Alignment of disilane in 50 GW/cm²

Treat disilane (SMILES [SiH3][SiH3]) as a rigid symmetric top with B = 5.004 GHz. A nonresonant laser of 50 GW/cm², polarized linearly, acts on its polarizability anisotropy of 2.8 Å³ (B3LYP/def2-SVPD). The coupling is 0.3163 GHz per Å³·GW/cm². In units of B, rounded, with constants dropped and nuclear spin ignored,

H = J² − 8.85 cos²θ,

where θ is the angle between axis and field. The angular momentum J has projection M = 1 on the field and K = −2 on the axis. Bound the lowest energy E in this sector, and its ⟨cos²θ⟩. All claims are about this model, not about experiment.

Bounds, including derived ones and the tabulated min U and max U, are rounded outwards (lower ones down, upper ones up). Slacks come from the printed numbers.

Put c = cos θ and write the state's θ dependence as (1 − c)^(3/2)(1 + c)^(1/2)f(c). Then H takes f to −(1 − c²)f″ + (2 + 6c)f′ + (6 − 8.85c²)f. Dropping the derivatives gives E ≥ −2.85, from c = −1. The field-free state f = 1 has ⟨c⟩ = −1/3 and ⟨c²⟩ = 5/21, so E ≤ 3.8929.

For f = exp(∫W dc) the local energy is

U = 6 − 8.85c² + (2 + 6c)W − (1 − c²)(W′ + W²),

and Barta's inequalities put E between its least and greatest values on [−1, 1]. The least is concave in W, so finding a good polynomial W is a convex problem.

W = −0.46 + 1.2c gives U = 3.6684 + 0.744c − 1.6784c² − 1.104c³ + 1.44c⁴, with minima 3.036 at c = −0.64 and 3.070 at c = 1.

W = −0.569 + 1.2825c + 0.3279c² gives U ≈ 3.255739 − 0.045315c − 0.164595c² + 0.322652c³ + 1.164138c⁴ + 0.841064c⁵ + 0.107518c⁶, with minima 3.24440 at c = −1, 3.24431 at c = −0.57 and 3.24435 at c = 0.23.

W = −0.5638 + 1.306c + 0.37c² + 0.024c³ gives U ≈ 3.24853 − 0.038154c − 0.010554c² + 0.595977c³ + 1.304836c⁴ + 0.921618c⁵ + 0.199012c⁶ + 0.01776c⁷ + 0.000576c⁸, with minima 3.24520 at c = −1, 3.24513 at c = −0.6 and 3.24511 at c = 0.13.

In the table, Ritz's upper bound uses a polynomial f of one degree more than W. Degree 25 gives E ≤ 3.25122872, which is 0.642 below the field-free state's energy. Slack is the distance from min U up to that bound, relative to 0.642. The moments are those of the dual optimum, an uncertified distribution on the lowest points of U.

degree of W | min U | slack | max U | Ritz | ⟨c⟩ | ⟨c²⟩ | time
0 | −2.9 | 958% | 6.0 | 3.45 | −0.333 | 1.000 | 30 ms
1 | 3.03 | 34% | 3.79 | 3.267 | −0.566 | 0.432 | 50 ms
2 | 3.2443 | 1.1% | 5.5 | 3.2529 | −0.541 | 0.392 | 70 ms
3 | 3.2451 | 0.95% | 6.3 | 3.251285 | −0.539 | 0.391 | 90 ms
5 | 3.25068 | 0.085% | 3.327 | 3.25122878 | −0.541 | 0.390 | 200 ms
7 | 3.2512217 | 0.0011% | 3.319 | 3.25122872 | −0.542 | 0.390 | 400 ms

The state of degree 25 has ⟨c⟩ = −0.542 and ⟨c²⟩ = 0.390. Altogether 3.2512217 ≤ E ≤ 3.25122872, or about 16.27 GHz for disilane. Ritz's bound is at least as close as Barta's in every row.

E is concave in the coupling x = 8.85 of cos²θ, with slope −⟨cos²θ⟩. Lower bounds on either side (each from its own W), with the Ritz bound at x (rounded up), therefore enclose the slope. W of degree 0 gives E ≥ 6 at x = −21.15 and E ≥ −33 at 38.85, so (6 − 4)/30 ≤ ⟨cos²θ⟩ ≤ (4 + 33)/30, or 0.0 ≤ ⟨cos²θ⟩ ≤ 1.3 (which says nothing). W of degree 1 gives E ≥ 4.23 at x = 5.85 and E ≥ 1.65 at 11.85, so (4.23 − 3.26)/3 ≤ ⟨cos²θ⟩ ≤ (3.26 − 1.65)/3, or 0.32 ≤ ⟨cos²θ⟩ ≤ 0.54. W of degree 7 gives E ≥ 3.262924 at x = 8.82 and E ≥ 3.239502 at 8.88, so (3.262924 − 3.251229)/0.03 ≤ ⟨cos²θ⟩ ≤ (3.251229 − 3.239502)/0.03, or 0.3898 ≤ ⟨cos²θ⟩ ≤ 0.3909.

Gaps and ratios use the printed bounds unless stated. Intermediate decimals and uncertified values are each rounded from full precision. The final lower bound is the table's at degree 7.